# Turning a rounded numerical certificate into a proof: 4 electrons in 3 orbitals of [HC≡C···H···SiH₃]⁻ with H1 1.45 Å from C2 and 1.58 Å from Si

The reacting complex [HC≡C···H···SiH₃]⁻, with H1 1.45 Å from C2 and 1.58 Å from Si, in a straight line. We keep 4 electrons in 3 localized RHF/cc-pVDZ orbitals, and freeze the other 28. Filled in the mean field: 1 = σ(H1–Si), 2 = σ(H1–C2). Empty: 3 = σ*(C2–H1–Si).

H = Σ h_pq E_pq + ½ Σ (pq|rs) (E_pq E_rs − δ_qr E_ps), where E_pq = a†_p↑ a_q↑ + a†_p↓ a_q↓. It is defined by these rounded integrals, in units of 5 millihartree, with h_pq = h_qp and (pq|rs) = (qp|rs) = (rs|pq). Any others are zero.
h11 = −287, h22 = −307, h33 = −178, h12 = −43, h13 = 46, h23 = 2
(11|11) = 105, (11|22) = 64, (11|33) = 94, (22|22) = 125, (22|33) = 89, (33|33) = 110
(12|12) = 3, (13|13) = 20, (23|23) = 16
(11|12) = 4, (11|13) = −10, (11|23) = −14, (22|12) = 6, (22|13) = −20, (22|23) = 18, (33|12) = 9, (33|13) = −25, (33|23) = −9
(12|13) = −7, (12|23) = −3, (13|23) = 3

Proved bounds are rounded outwards, and the gaps between them come from the printed numbers. Means, estimates and other approximate numbers below are rounded one at a time, so a list of them can miss its exact total in the last digit, and one that shows as zero may just be small.

Let E be the lowest energy of 4 electrons with total spin 0. A numerical solver can find a sum of squares that nearly equals H − L, but its output is inexact, so it proves nothing as it stands. The aim is to repair it while giving up as little of L as possible. We keep very few digits here, so that the cost of each step shows.

## A trial state

H is small enough to diagonalize numerically, so we use the ground state and its energy to choose a short trial state, allowing up to nine configurations and 30 determinants in all. For an upper bound, mix these configurations, where |220⟩ means a†_1↑ a†_1↓ a†_2↑ a†_2↓ acting on the vacuum, and so on:
φ1 = |220⟩
φ2 = |022⟩
φ3 = |202⟩
The determinant |220⟩ has the energy −2·287 − 2·307 + 105 + 125 + 4·64 − 2·3 = −708. By the Slater–Condon rules, the lower triangle of ⟨φi|H + 708|φj⟩ is
φ1: 0
φ2: 20, 297
φ3: 16, 3, 329
Take ψ = 100 φ1 − 7 φ2 − 5 φ3. Then ⟨ψ|H + 708|ψ⟩ = −21012 and ⟨ψ|ψ⟩ = 10074, so E ≤ −708 − 21012/10074 ≤ −710.08.

## The solver's answer

Let e_pqrs = E_pq E_rs − δ_qr E_ps, n_p = E_pp and T_pq = E_pq + E_qp, with numbers in place of subscripts, as in e1123, let N count the electrons, and let S² be the square of their total spin. P_pp = a_p↓ a_p↑ and P_pq = a_q↓ a_p↑ + a_p↓ a_q↑ remove singlet pairs. R_pq = (√2 a_q↑ a_p↑, a_q↓ a_p↑ + a_q↑ a_p↓, √2 a_q↓ a_p↓) removes a triplet pair. Products of vectors are summed over their components. We give the solver a small penalty, refined over three runs, that favours using fewer operators. Here we let the solver use only the P and R and their adjoints. The solver says that H − L ≈ Σ G_XY X†Y + Z, with L = −710.1, where
Z = (N − 4)(89.4 + 30 n1 + 24.6 n2 − 54.9 n3 − 18 T12 − 23 T13 − 9.2 T23) + 11.8 S²
vanishes on the states in question. G should be positive semidefinite, which would make the first part a sum of squares. It has these blocks, shown by their lower triangles.

Block 1:
P11: 1
P22: 0.7, 0.5
P33: 15.7, 11.3, 237
P12: 0, 0, 0.3, 0
P13: −0.2, −0.1, −2.8, 0, 0
P23: −0.1, 0, −0.8, 0, 0, 0

Block 2:
P11†: 61.6
P22†: 2.3, 93
P33†: 4.3, 4.7, 0.5
P12†: 22, 24, 2.7, 15
P13†: 13.2, −2.9, 0.8, −5.9, 78.2
P23†: −6.9, 27.2, 1, 0, 15, 76.5

Block 3:
R12†: 0.3
R13†: 1.1, 46.5
R23†: −3, 12, 48.7

## What is wrong with it

First, the identity isn't exact. To find the error ε = H − L − Z − Σ G X†Y, put everything in normal order, using
P_pr†P_qs = e_pqrs + e_psrq, halved for each P with two equal indices
R_pr†R_qs = e_pqrs − e_psrq
The adjoints of P and R give the same two-electron terms, along with one-electron terms and constants from their commutators. An operator and its adjoint have the same mean in a real state, so we count them together. For example, here are a few coefficients in H, less those in Z and in each block that has them:
e1111: 52.5 − 21.15 − 0.5 − 30.8 = 0.05
e1133: 94 + 30.8 − 78.2 − 46.5 = 0.1
e1221: 3 + 11.8 − 15 + 0.3 = 0.1
e1331: 20 + 11.8 − 78.2 + 46.5 = 0.1
Altogether,
ε = 0.2 − 0.05 E11 + 0.05 E22 − 0.15 E33 + 0.05 e1111 + 0.1 e1133 + 0.1 e1221 + 0.1 e1331

Second, an optimal G has eigenvalues at zero, and rounding pushes some of them below it. The blocks' lowest eigenvalues, rounded down and checked exactly, are −0.097, −0.047 and 0.037.

## The crudest repair

The mean of each E is at most 2 in size, and that of each e at most 4. Adding up the sizes of the coefficients gives ε ≥ 0.2 − 2·0.25 − 4·0.35 = −1.7. A block whose lowest eigenvalue is −η is at least −η Σ X†X, and each X†X is at most its largest eigenvalue:
block 1: Σ X†X ≤ 1 + 1 + 1 + 2 + 2 + 2 = 9
block 2: Σ X†X ≤ 1 + 1 + 1 + 2 + 2 + 2 = 9
So E ≥ −710.1 − 1.7 − 9·0.097 − 9·0.047 = −713.096.

## Using the number of pairs

That allows every term of ε to be as bad as the limits of 2 and 4 permit, all at once, although its mean in ψ is only about 0.10. A better way is to treat ε like a Hamiltonian. For a fixed number of particles it is a constant plus a sum over pairs, with its one-particle part shared among each particle's partners. So it is at least that constant, plus the number of singlet pairs times the lowest singlet eigenvalue of that two-particle matrix, and the same for triplets. Here the electrons form 3 singlet and 3 triplet pairs, and the 2 holes 1 and 0. With the eigenvalues rounded down,
by electrons, ε ≥ 0.2 − 3·0.1 − 3·0.1 = −0.4
by holes, ε ≥ 0

The same method applies to the sum of the terms −η Σ X†X, whose mean in ψ is about −0.44. By electrons, it is at least −0.423 − 3·0.194 + 3·0.094 = −0.723. By holes, it is at least −0.873 + 0.294 = −0.579. So E ≥ −710.1 − 0.579 = −710.679.

## Letting the pair blocks absorb the errors

An error only matters in the directions where G is nearly zero. Elsewhere G can absorb it for nothing. The blocks of P and R are themselves a two-particle matrix for electrons, and those of their adjoints are one for holes. So add ε, and the terms −η Σ X†X of all the other blocks, to one of these before taking its lowest eigenvalues.
With block 1, by electrons, the sum is at least −0.223 − 3·0.088 − 3·0.006 = −0.505.
With blocks 2 and 3, by holes, the sum is at least −0.873 + 0.492 = −0.381.
So E ≥ −710.1 − 0.381 = −710.481.
We try the remaining repairs only by holes.

## Raising only the cheap diagonal entries

Adding η to every diagonal entry of a block costs η times the mean of Σ X†X. It may be cheaper to raise only the entries that its negative directions need, and among those to prefer an X†X with a small mean in ψ.
In block 1 the means are about 1.00, 1.00, 0.01, 1.99, 0.00 and 0.01. Adding 0.12 for P11, 0.12 for P22, 0.03 for P12, 0.11 for P13 and 0.05 for P23 makes it positive.
With these in place of the terms in η, the sum by holes is at least −0.62 + 0.377 = −0.243. So E ≥ −710.1 − 0.243 = −710.343.

## Writing out the squares instead

Another way to make a block positive is to write it as explicit squares. Complete the square on its largest diagonal entry, round the coefficients, and repeat until only rounding errors are left. Squares are positive however they are rounded, and what is left of the block joins ε.
block 1: 237|P33 + 0.07 P11 + 0.05 P22 − 0.01 P13|²
With no terms in η, the sum by holes is then at least −0.3012 − 0.643 = −0.9442. So E ≥ −710.1 − 0.9442 = −711.0442.

## What each repair costs

| repair | loss from L, in millihartree |
| --- | --- |
| adding up the sizes | 15.0 |
| counting pairs | 2.90 |
| absorbing the errors | 1.91 |
| raising only the cheap entries | 1.21 |
| writing out the squares | 4.72 |

## Result

So, rounding outwards, −710.35 ≤ E ≤ −710.08 is proved for this Hamiltonian. The window is 0.27 wide (about 1.4 millihartree). Diagonalizing in floating point gives E ≈ −710.09, which isn't part of the proof.

# The same method for 4 electrons in 3 orbitals of carbon disulfide with its S1–C and C–S3 bonds stretched to 1.75 Å

Carbon disulfide (CS₂, SMILES S=C=S, with its heavy atoms numbered from the left), with its S1–C and C–S3 bonds stretched from 1.55 to 1.75 Å. It lies along z. We keep 4 electrons in 3 localized RHF/6-31G* orbitals, and freeze the other 34. Filled in the mean field: 1 = πy(S1–C), 2 = πx(C–S3). Empty: 3 = πx*(S1–C–S3).

H = Σ h_pq E_pq + ½ Σ (pq|rs) (E_pq E_rs − δ_qr E_ps), where E_pq = a†_p↑ a_q↑ + a†_p↓ a_q↓. It is defined by these rounded integrals, in units of 5 millihartree, with h_pq = h_qp and (pq|rs) = (qp|rs) = (rs|pq). Any others are zero.
h11 = −246, h22 = −246, h33 = −225, h23 = 12
(11|11) = 83, (11|22) = 38, (11|33) = 61, (22|22) = 83, (22|33) = 64, (33|33) = 88
(13|13) = 1, (23|23) = 15
(11|23) = −11, (22|23) = 9, (33|23) = −14

Let E be the lowest energy of 4 electrons with total spin 0.

## A trial state

H is small enough to diagonalize numerically, so we use the ground state and its energy to choose a short trial state, allowing up to nine configurations and 30 determinants in all. For an upper bound, mix these configurations, where |2↑↓⟩ means a†_1↑ a†_1↓ a†_2↑ a†_3↓ acting on the vacuum, and so on:
φ1 = |220⟩
φ2 = |202⟩
φ3 = |2↑↓⟩ − |2↓↑⟩
The determinant |220⟩ has the energy −2·246 − 2·246 + 83 + 83 + 4·38 = −666. By the Slater–Condon rules, the lower triangle of ⟨φi|H + 666|φj⟩ is
φ1: 0
φ2: 15, 137
φ3: −2, −48, 124
Take ψ = 50 φ1 − 6 φ2 − φ3. Then ⟨ψ|H + 666|ψ⟩ = −4320 and ⟨ψ|ψ⟩ = 2538, so E ≤ −666 − 4320/2538 ≤ −667.70.

## The solver's answer

S_pq = ½ a_p† σ a_q, with σ the Pauli matrices, is a spin vector. The solver says that H − L ≈ Σ G_XY X†Y + Z, with L = −667.72, where
Z = (N − 4)(−124.2 + 39.9 n1 + 16.5 n2 + 20.7 n3 − 8.7 T23) − S²
vanishes on the states in question. G should be positive semidefinite, which would make the first part a sum of squares. It has these blocks, shown by their lower triangles.

Block 1:
P11: 0
P22: 0, 0.5
P33: 0.5, 4.8, 44.6
P23: −0.1, −0.8, −7.3, 1.2

Block 2:
P11†: 1.7
P22†: 4.5, 47.7
P33†: 0.5, 4.7, 0.5
P23†: 0.1, 16.4, 1.5, 7.3

Block 3:
R23†: 17.8

Block 4:
n1: 0.1
n2: −0.1, 0.1
E23: −1.2, 1.8, 23
E32: −0.1, 0.2, 2.7, 0.3
n3: 0, 0, 0.4, 0, 0

Block 5:
E12: 8.3
E13: 0.5, 0
E21: −0.5, 0, 0

Block 6:
S12: 37.2
S13: 2.1, 0.1
S21: 2.3, 0.1, 0.1
S31: −0.1, 0, 0, 0

## What is wrong with it

First, the identity isn't exact. To find the error ε = H − L − Z − Σ G X†Y, put everything in normal order, using
P_pr†P_qs = e_pqrs + e_psrq, halved for each P with two equal indices
R_pr†R_qs = e_pqrs − e_psrq
E_qp†E_rs = e_pqrs + δ_qr E_ps
S_qp†S_rs = ¾ δ_qr E_ps − ¼ e_pqrs − ½ e_psrq
For example, here are a few coefficients in H, less those in Z and in each block that has them:
e1111: 41.5 − 40.65 − 0.85 − 0.1 = −0.1
e1122: 38 − 56.9 + 0.2 + 18.65 = −0.05
e2222: 41.5 − 17.25 − 0.25 − 23.85 − 0.1 = 0.05
e2223: 18 + 17.4 + 1.6 − 32.8 − 4 = 0.2
e2323: 15 − 4.8 − 4.7 − 5.4 = 0.1
Altogether,
ε = −0.38 + 0.175 E11 + 0.25 E22 − 0.15 E23 + 0.175 E33 − 0.1 e1111 − 0.05 e1122 + 0.1 e1123 − 0.05 e1133 − 0.05 e1212 + 0.025 e1221 + 0.05 e1231 + 0.025 e1331 + 0.05 e2222 + 0.2 e2223 + 0.1 e2323 + 0.2 e2333

Second, an optimal G has eigenvalues at zero, and rounding pushes some of them below it. The blocks' lowest eigenvalues, rounded down and checked exactly, are −0.072, −0.015, 17.8, −0.089, −0.06 and −0.064.

## The crudest repair

Adding up the sizes of the coefficients gives ε ≥ −0.38 − 2·0.75 − 4·1 = −5.88. A block whose lowest eigenvalue is −η is at least −η Σ X†X, and each X†X is at most its largest eigenvalue:
block 1: Σ X†X ≤ 1 + 1 + 1 + 2 = 5
block 2: Σ X†X ≤ 1 + 1 + 1 + 2 = 5
block 4: Σ X†X ≤ 4 + 4 + 2 + 2 + 4 = 16
block 5: Σ X†X ≤ 2 + 2 + 2 = 6
block 6: Σ X†X ≤ 1.5 + 1.5 + 1.5 + 1.5 = 6
So E ≥ −667.72 − 5.88 − 5·0.072 − 5·0.015 − 16·0.089 − 6·0.06 − 6·0.064 = −676.203.

## Using the number of pairs

That allows every term of ε to be as bad as the limits of 2 and 4 permit, all at once, although its mean in ψ is only about 0.09. A better way is to treat ε like a Hamiltonian. Here the electrons form 3 singlet and 3 triplet pairs, and the 2 holes 1 and 0. With the eigenvalues rounded down,
by electrons, ε ≥ −0.38 − 3·0.092 + 3·0.041 = −0.533
by holes, ε ≥ 0.22 − 0.461 = −0.241

The same method applies to the sum of the terms −η Σ X†X, whose mean in ψ is about −1.15. By electrons, it is at least −0.075 − 3·0.523 − 3·0.07 = −1.854. By holes, it is at least −1.428 − 0.019 = −1.447. So E ≥ −667.72 − 0.241 − 1.447 = −669.408.

## Letting the pair blocks absorb the errors

The blocks of P and R are themselves a two-particle matrix for electrons, and those of their adjoints are one for holes. So add ε, and the terms −η Σ X†X of all the other blocks, to one of these before taking its lowest eigenvalues.
With block 1, by electrons, the sum is at least −0.455 − 3·0.468 − 3·0.029 = −1.946.
With blocks 2 and 3, by holes, the sum is at least −1.208 + 0.072 = −1.136.
So E ≥ −667.72 − 1.136 = −668.856.
We try the remaining repairs only by holes.

## Raising only the cheap diagonal entries

In block 1 the means are about 1.00, 0.99, 0.01 and 0.00. Adding 0.07 for P11, 0.08 for P22 and 0.09 for P23 makes it positive.
In block 4 the means are about 4.00, 3.94, 0.03, 1.97 and 0.06. Adding 0.06 for n2, 0.09 for E32 and 0.37 for n3 makes it positive.
In block 5 the means are about 0.00, 0.00 and 0.03. Adding 0.07 for E13 and 0.06 for E21 makes it positive.
In block 6 the means are about 0.00, 0.00, 0.02 and 1.48. Adding 0.07 for S13, 0.09 for S21 and 0.01 for S31 makes it positive.
With these in place of the terms in η, the sum by holes is at least −1.83 + 0.187 = −1.643. So E ≥ −667.72 − 1.643 = −669.363.

## Writing out the squares instead

block 1: 44.6|P33 + 0.01 P11 + 0.11 P22 − 0.16 P23|²
block 4: 23|E23 − 0.05 n1 + 0.08 n2 + 0.12 E32 + 0.02 n3|²
block 5: 8.3|E12 + 0.06 E13 − 0.06 E21|²
block 6: 37.2|S12 + 0.06 S13 + 0.06 S21|²
With no terms in η, the sum by holes is then at least 0.06236 − 0.434 = −0.37164. So E ≥ −667.72 − 0.37164 = −668.09164.

## What each repair costs

| repair | loss from L, in millihartree |
| --- | --- |
| adding up the sizes | 42.4 |
| counting pairs | 8.44 |
| absorbing the errors | 5.68 |
| raising only the cheap entries | 8.21 |
| writing out the squares | 1.86 |

## Result

So, rounding outwards, −668.10 ≤ E ≤ −667.70 is proved for this Hamiltonian. The window is 0.40 wide (about 2.0 millihartree). Diagonalizing in floating point gives E ≈ −667.72, which isn't part of the proof.

# The same method for one empty orbital and two lone pairs of carbon disulfide with its S1–C and C–S3 bonds stretched to 2.35 Å

Carbon disulfide (CS₂, SMILES S=C=S, with its heavy atoms numbered from the left), with its S1–C and C–S3 bonds stretched from 1.55 to 2.35 Å. It lies along z. We keep 4 electrons in 3 localized RHF/6-31G* orbitals, and freeze the other 34. Filled in the mean field: 1 = py(S1), 2 = px(S3). Empty: 3 = px(C).

H = Σ h_pq E_pq + ½ Σ (pq|rs) (E_pq E_rs − δ_qr E_ps), where E_pq = a†_p↑ a_q↑ + a†_p↓ a_q↓. It is defined by these rounded integrals, in units of 5 millihartree, with h_pq = h_qp and (pq|rs) = (qp|rs) = (rs|pq). Any others are zero.
h11 = −215, h22 = −215, h33 = −186, h23 = 1
(11|11) = 88, (11|22) = 24, (11|33) = 46, (22|22) = 88, (22|33) = 47, (33|33) = 109
(13|13) = 1, (23|23) = 6
(11|23) = 5, (22|23) = −11, (33|23) = 14

Let E be the lowest energy of 4 electrons with total spin 0.

## A trial state

H is small enough to diagonalize numerically, so we use the ground state and its energy to choose a short trial state, allowing up to nine configurations and 30 determinants in all. For an upper bound, mix these configurations, where |220⟩ means a†_1↑ a†_1↓ a†_2↑ a†_2↓ acting on the vacuum, and so on:
φ1 = |220⟩
φ2 = |202⟩
The determinant |220⟩ has the energy −2·215 − 2·215 + 88 + 88 + 4·24 = −588. By the Slater–Condon rules, the lower triangle of ⟨φi|H + 588|φj⟩ is
φ1: 0
φ2: 6, 165
Take ψ = 50 φ1 − 2 φ2. Then ⟨ψ|H + 588|ψ⟩ = −540 and ⟨ψ|ψ⟩ = 2504, so E ≤ −588 − 540/2504 ≤ −588.21.

## The solver's answer

The solver says that H − L ≈ Σ G_XY X†Y + Z, with L = −588.28, where
Z = (N − 4)(−100.7 + 27.4 n1 + 10.1 n2 + 18.1 n3 + 4.4 T23) − S²
vanishes on the states in question. G should be positive semidefinite, which would make the first part a sum of squares. It has these blocks, shown by their lower triangles.

Block 1:
P11: 0
P22: 0, 0.1
P33: 0.5, 2.6, 71.2
P23: 0.1, 0.4, 10.1, 1.4

Block 2:
P11†: 31.7
P22†: 6, 66
P33†: 0.5, 2.1, 0.1
P23†: 0, −14.8, −0.5, 3.4

Block 3:
R23†: 13.5

Block 4:
n1: 0
n2: 0, 0.1
E23: 0.5, −0.9, 13.6
E32: 0, 0, 0.6, 0

Block 5:
E12: 5.9
E13: −0.1, 0
E21: −0.7, 0, 0.1

Block 6:
S12: 27.6
S13: −0.3, 0
S21: 3, 0, 0.3
S31: 0.1, 0, 0, 0

## What is wrong with it

First, the identity isn't exact.
For example, here are a few coefficients in H, less those in Z and in each block that has them:
e1123: 10 − 8.8 − 1 − 0.3 = −0.1
e1221: −1 − 6 + 6.975 = −0.025
e2223: −22 − 8.8 − 0.8 + 29.6 + 1.8 = −0.2
e2323: 6 − 2.6 − 2.1 − 1.2 = 0.1
e2332: 6 − 1 − 1.4 − 3.4 + 13.5 − 13.6 = 0.1
Altogether,
ε = −0.12 + 0.025 E11 − 0.05 E22 + 0.25 E23 + 0.15 E33 − 0.05 e1122 − 0.1 e1123 − 0.1 e1212 − 0.05 e1213 − 0.025 e1221 + 0.05 e1231 − 0.2 e2223 + 0.1 e2323 + 0.1 e2332

Second, an optimal G has eigenvalues at zero, and rounding pushes some of them below it. The blocks' lowest eigenvalues, rounded down and checked exactly, are −0.068, −0.016, 13.5, −0.069, −0.008 and −0.051.

## The crudest repair

Adding up the sizes of the coefficients gives ε ≥ −0.12 − 2·0.475 − 4·0.775 = −4.17. A block whose lowest eigenvalue is −η is at least −η Σ X†X, and each X†X is at most its largest eigenvalue:
block 1: Σ X†X ≤ 1 + 1 + 1 + 2 = 5
block 2: Σ X†X ≤ 1 + 1 + 1 + 2 = 5
block 4: Σ X†X ≤ 4 + 4 + 2 + 2 = 12
block 5: Σ X†X ≤ 2 + 2 + 2 = 6
block 6: Σ X†X ≤ 1.5 + 1.5 + 1.5 + 1.5 = 6
So E ≥ −588.28 − 4.17 − 5·0.068 − 5·0.016 − 12·0.069 − 6·0.008 − 6·0.051 = −594.052.

## Using the number of pairs

That allows every term of ε to be as bad as the limits of 2 and 4 permit, all at once, although its mean in ψ is only about −0.33. A better way is to treat ε like a Hamiltonian. Here the electrons form 3 singlet and 3 triplet pairs, and the 2 holes 1 and 0. With the eigenvalues rounded down,
by electrons, ε ≥ −0.12 − 3·0.175 − 3·0.067 = −0.846
by holes, ε ≥ −0.22 − 0.165 = −0.385

The same method applies to the sum of the terms −η Σ X†X, whose mean in ψ is about −0.92. By electrons, it is at least −0.08 − 3·0.385 − 3·0.056 = −1.403. By holes, it is at least −0.892 − 0.05 = −0.942. So E ≥ −588.28 − 0.385 − 0.942 = −589.607.

## Letting the pair blocks absorb the errors

The blocks of P and R are themselves a two-particle matrix for electrons, and those of their adjoints are one for holes. So add ε, and the terms −η Σ X†X of all the other blocks, to one of these before taking its lowest eigenvalues.
With block 1, by electrons, the sum is at least −0.2 − 3·0.393 − 3·0.098 = −1.673.
With blocks 2 and 3, by holes, the sum is at least −1.112 − 0.109 = −1.221.
So E ≥ −588.28 − 1.221 = −589.501.
We try the remaining repairs only by holes.

## Raising only the cheap diagonal entries

In block 1 the means are about 1.00, 1.00, 0.00 and 0.00. Adding 0.04 for P11, 0.03 for P22 and 0.2 for P23 makes it positive.
In block 4 the means are about 4.00, 3.99, 0.00 and 2.00. Adding 0.07 for n1, 0.03 for n2 and 0.12 for E32 makes it positive.
In block 5 the means are about 0.00, 0.00 and 0.00. Adding 0.02 for E13 makes it positive.
In block 6 the means are about 0.00, 0.00, 0.00 and 1.50. Adding 0.04 for S13, 0.1 for S21 and 0.01 for S31 makes it positive.
With these in place of the terms in η, the sum by holes is at least −1.09 + 0.013 = −1.077. So E ≥ −588.28 − 1.077 = −589.357.

## Writing out the squares instead

block 1: 71.2|P33 + 0.01 P11 + 0.04 P22 + 0.14 P23|²
block 4: 13.6|E23 + 0.04 n1 − 0.07 n2 + 0.04 E32|²
block 5: 5.9|E12 − 0.02 E13 − 0.12 E21|²
block 6: 27.6|S12 − 0.01 S13 + 0.11 S21|²
With no terms in η, the sum by holes is then at least 0.11896 − 0.175 = −0.05604. So E ≥ −588.28 − 0.05604 = −588.33604.

## What each repair costs

| repair | loss from L, in millihartree |
| --- | --- |
| adding up the sizes | 28.9 |
| counting pairs | 6.64 |
| absorbing the errors | 6.11 |
| raising only the cheap entries | 5.38 |
| writing out the squares | 0.280 |

## Result

So, rounding outwards, −588.34 ≤ E ≤ −588.21 is proved for this Hamiltonian. The window is 0.13 wide (about 0.65 millihartree). Diagonalizing in floating point gives E ≈ −588.28, which isn't part of the proof.

# The same method for one empty orbital and two lone pairs of carbon disulfide with its S1–C and C–S3 bonds stretched to 3.25 Å

Carbon disulfide (CS₂, SMILES S=C=S, with its heavy atoms numbered from the left), with its S1–C and C–S3 bonds stretched from 1.55 to 3.25 Å. It lies along z. We keep 4 electrons in 3 localized RHF/6-31G* orbitals, and freeze the other 34. Filled in the mean field: 1 = py(S1), 2 = px(S3). Empty: 3 = px(C).

H = Σ h_pq E_pq + ½ Σ (pq|rs) (E_pq E_rs − δ_qr E_ps), where E_pq = a†_p↑ a_q↑ + a†_p↓ a_q↓. It is defined by these rounded integrals, in units of 5 millihartree, with h_pq = h_qp and (pq|rs) = (qp|rs) = (rs|pq). Any others are zero.
h11 = −204, h22 = −204, h33 = −120, h23 = 1
(11|11) = 94, (11|22) = 16, (11|33) = 31, (22|22) = 94, (22|33) = 31, (33|33) = 122
(22|23) = −2, (33|23) = 2

Let E be the lowest energy of 4 electrons with total spin 0.

## A trial state

H is small enough to diagonalize numerically, so we use the ground state and its energy to choose a short trial state, allowing up to nine configurations and 30 determinants in all. For an upper bound, mix these configurations, where |2↑↓⟩ means a†_1↑ a†_1↓ a†_2↑ a†_3↓ acting on the vacuum, and so on:
φ1 = |220⟩
φ2 = |2↑↓⟩ − |2↓↑⟩
The determinant |220⟩ has the energy −2·204 − 2·204 + 94 + 94 + 4·16 = −564. By the Slater–Condon rules, the lower triangle of ⟨φi|H + 564|φj⟩ is
φ1: 0
φ2: −2, 102
Take ψ = 50 φ1 + φ2. Then ⟨ψ|H + 564|ψ⟩ = −98 and ⟨ψ|ψ⟩ = 2502, so E ≤ −564 − 98/2502 ≤ −564.03.

## The solver's answer

The solver says that H − L ≈ Σ G_XY X†Y + Z, with L = −564.04, where
Z = (N − 4)(−140.9 + 27.5 n1 + 27.5 n2 + 3.3 n3 − T23)
vanishes on the states in question. G should be positive semidefinite, which would make the first part a sum of squares. It has these blocks, shown by their lower triangles.

Block 1:
P22: 0
P33: 0.1, 53.3
P23: 0, 2.2, 0.1

Block 2:
R23: 0.2

Block 3:
R23†: 0.1

Block 4:
n1: 19.5
n2: −19.5, 19.5
E23: 1.4, −1.4, 0.2
E32: −0.4, 0.4, −0.1, 0
n3: 0.1, −0.1, 1.4, −0.6, 31

## What is wrong with it

First, the identity isn't exact.
For example, here are a few coefficients in H, less those in Z and in each block that has them:
e2323: −0.1 + 0.2 = 0.1
e3333: 61 − 3.3 − 26.65 − 31 = 0.05
Altogether,
ε = −0.16 − 0.1 E11 + 0.2 E22 − 0.1 E33 + 0.1 e2323 + 0.05 e3333

Second, an optimal G has eigenvalues at zero, and rounding pushes some of them below it. The blocks' lowest eigenvalues, rounded down and checked exactly, are −0.002, 0.2, 0.1 and −0.045.

## The crudest repair

Adding up the sizes of the coefficients gives ε ≥ −0.16 − 2·0.4 − 4·0.15 = −1.56. A block whose lowest eigenvalue is −η is at least −η Σ X†X, and each X†X is at most its largest eigenvalue:
block 1: Σ X†X ≤ 1 + 1 + 2 = 4
block 4: Σ X†X ≤ 4 + 4 + 2 + 2 + 4 = 16
So E ≥ −564.04 − 1.56 − 4·0.002 − 16·0.045 = −566.328.

## Using the number of pairs

That allows every term of ε to be as bad as the limits of 2 and 4 permit, all at once, although its mean in ψ is only about 0.04. A better way is to treat ε like a Hamiltonian. Here the electrons form 3 singlet and 3 triplet pairs, and the 2 holes 1 and 0. With the eigenvalues rounded down,
by electrons, ε ≥ −0.16 − 3·0.067 − 3·0.067 = −0.562
by holes, ε ≥ −0.06 − 0.42 = −0.48

The same method applies to the sum of the terms −η Σ X†X, whose mean in ψ is about −0.45. By electrons, it is at least −3·0.154 − 3·0.045 = −0.597. By holes, it is at least −0.548 + 0.094 = −0.454. So E ≥ −564.04 − 0.48 − 0.454 = −564.974.

## Letting the pair blocks absorb the errors

The blocks of P and R are themselves a two-particle matrix for electrons, and those of their adjoints are one for holes. So add ε, and the terms −η Σ X†X of all the other blocks, to one of these before taking its lowest eigenvalues.
With blocks 1 and 2, by electrons, the sum is at least −0.16 − 3·0.187 − 3·0.112 = −1.057.
With block 3, by holes, the sum is at least −0.608 − 0.324 = −0.932.
So E ≥ −564.04 − 0.932 = −564.972.
We try the remaining repairs only by holes.

## Raising only the cheap diagonal entries

In block 1 the means are about 1.00, 0.00 and 0.00. Adding 0.01 for P22 and 0.01 for P23 makes it positive.
In block 4 the means are about 4.00, 4.00, 0.00, 2.00 and 0.00. Adding 0.14 for E23 and 0.04 for E32 makes it positive.
With these in place of the terms in η, the sum by holes is at least −0.09 − 0.665 = −0.755. So E ≥ −564.04 − 0.755 = −564.795.

## Writing out the squares instead

block 1: 53.3|P33 + 0.04 P23|²
block 4: 31|n3 + 0.05 E23 − 0.02 E32|² + 19.5|n1 − n2 + 0.07 E23 − 0.02 E32|²
With no terms in η, the sum by holes is then at least −0.03056 − 0.6 = −0.63056. So E ≥ −564.04 − 0.63056 = −564.67056.

## What each repair costs

| repair | loss from L, in millihartree |
| --- | --- |
| adding up the sizes | 11.4 |
| counting pairs | 4.67 |
| absorbing the errors | 4.66 |
| raising only the cheap entries | 3.78 |
| writing out the squares | 3.15 |

## Result

So, rounding outwards, −564.68 ≤ E ≤ −564.03 is proved for this Hamiltonian. The window is 0.65 wide (about 3.3 millihartree). Diagonalizing in floating point gives E ≈ −564.04, which isn't part of the proof.